Zero-point isotope shift between ¹⁴N¹²⁷I and ¹⁵N¹²⁷I

The ³Σ⁻ state of ¹⁴N¹²⁷I, not rotating and with electron spin ignored, is modelled in cm⁻¹ on the whole line by

H = −4.82544 d²/dx² + V, V = 18540y² + 800y³ − 800y⁵, y = 1 − e⁻ˣ < 1.

Here x = 1.9(r − 1.983) for a bond length r in Å, and the reduced mass 12.6115 u gives the kinetic coefficient K = 4.82544. V was fitted to CCSD(T)/def2-TZVPP energies from 1.75 to 2.36 Å (rms error 2 cm⁻¹ about its unrounded minimum) and made to keep a single well outside that range; the rounded numbers define H.

For ¹⁵N¹²⁷I (reduced mass 13.4145 u) V is the same and K = 4.53659. With E(K) the lowest eigenvalue, bound Δ = E(4.82544) − E(4.53659), and the rms spread of r in ¹⁴N¹²⁷I. All claims are about this model, not about experiment.

Bounds, including derived ones and any figure marked "at least", are rounded outwards (lower ones down, upper ones up). Percentages of Δ come from the printed bounds, and ⟨V⟩ is the printed upper bound less the kinetic energy.

Sturm's theorem gives V ≥ 18255(y + 0.00036)² − 0.15, a Morse curve, so at each K used below

E(K) ≥ 1.00036√(18255K) − K/4 − 0.15.

This is 295.54 for ¹⁴N¹²⁷I and 286.59 for ¹⁵N¹²⁷I. The state exp(−px − be⁻ˣ) has kinetic energy Kp/2. For ¹⁴N¹²⁷I, p = 61.53 and b = 62 give 148.45466 and ⟨V⟩ ≈ 149.49327, so E ≤ 297.94793, with energy variance 1.789. For ¹⁵N¹²⁷I, p = 63.53 and b = 64 give 144.10478 and ⟨V⟩ ≈ 144.82223, so E ≤ 288.92701, with energy variance 1.976. From V ≥ 18300(y + 0.001)² − 3, the next levels are at least 878.5 and 852. Temple's inequality subtracts 1.789/580.55 and 1.976/563.07, leaving the lower bounds 297.94484 and 288.92349.

Subtracting gives 6.6 ≤ Δ ≤ 11.4 with the Morse bound. But H is linear in K, so E(K) is concave, and the slope Δ/0.28885 lies between those of chords reaching a distance h further out on either side, to fictitious masses. Errors in E are then multiplied by 0.28885/h, while curvature costs more as h grows. With h = 0.7, the Morse formula gives E(5.52544) ≥ 316.17 and E(3.83659) ≥ 263.63, so

(316.17 − 297.94793)/0.7 ≤ Δ/0.28885 ≤ (288.92701 − 263.63)/0.7, or 7.5 ≤ Δ ≤ 10.5.

The table repeats this with three grades of bound on E, each also calculated at the fictitious masses. The last multiplies the trial state by a sextic in y (4 ms per mass), which gives [297.9469608, 297.9469610] and [288.9258760, 288.9258761] for the two real ones.

Δ from | Morse | Temple | Temple, 7 functions
subtraction | [6.6, 11.4] | [9.0178, 9.0245] | [9.0210847, 9.0210850]
h = 2 | [7.6, 10.8] | [8.1, 10.5] | [8.1, 10.5]
h = 0.7 | [7.5, 10.5] | [8.57, 9.56] | [8.57, 9.56]
h = 0.2 | [5.2, 12.6] | [8.78, 9.28] | [8.79, 9.27]
h = 0.05 | [−6, 23] | [8.84, 9.21] | [8.85, 9.19]
h = 0.009 | [−69, 84] | [8.78, 9.27] | [8.87, 9.17]

With the Morse bound, chords at h = 0.7 narrow the width from 53% of Δ to 33%. With Temple's, subtraction (0.074% of Δ) beats the best chords (4.1%, at h = 0.05). With 7 functions, subtraction (3.3×10⁻⁶% of Δ) beats the best chords (3.3%, at h = 0.009). The table's best ends give 9.0210847 ≤ Δ ≤ 9.0210850 cm⁻¹. The harmonic rule √18540·(√4.82544 − √4.53659) = 9.09031 is too high by at least 0.069; less the Morse term 0.28885/4 it is 9.01810, too low by at least 0.0029.

The slope dE/dK is ⟨−d²/dx²⟩. Chords to K = 4.82544 ± 0.005, with 11 functions, put it between 30.7447 and 30.7609, so Heisenberg's inequality gives Var x ≥ 1/(4·30.7609). In the other direction, the sum rule Σₙ(Eₙ − E₀)|x₀ₙ|² = 4.82544 gives Var x ≤ 4.82544/(E₁ − E₀). From V ≥ 18300(y + 0.001)² − 3, E₂ ≥ 1454, and Lehmann's method with 10 functions proves E₁ − E₀ ≥ 589.129. Dividing by the scale 1.9 Å⁻¹, the rms spread of r in ¹⁴N¹²⁷I lies in [4.744, 4.764] pm. A grid solution has 4.754 pm, with 0.76% of the sum rule beyond n = 1 (both uncertified). The harmonic value 4.7270 pm is too low by at least 0.016 pm.

Gaps and ratios use the printed bounds unless stated. Intermediate decimals and uncertified values are each rounded from full precision.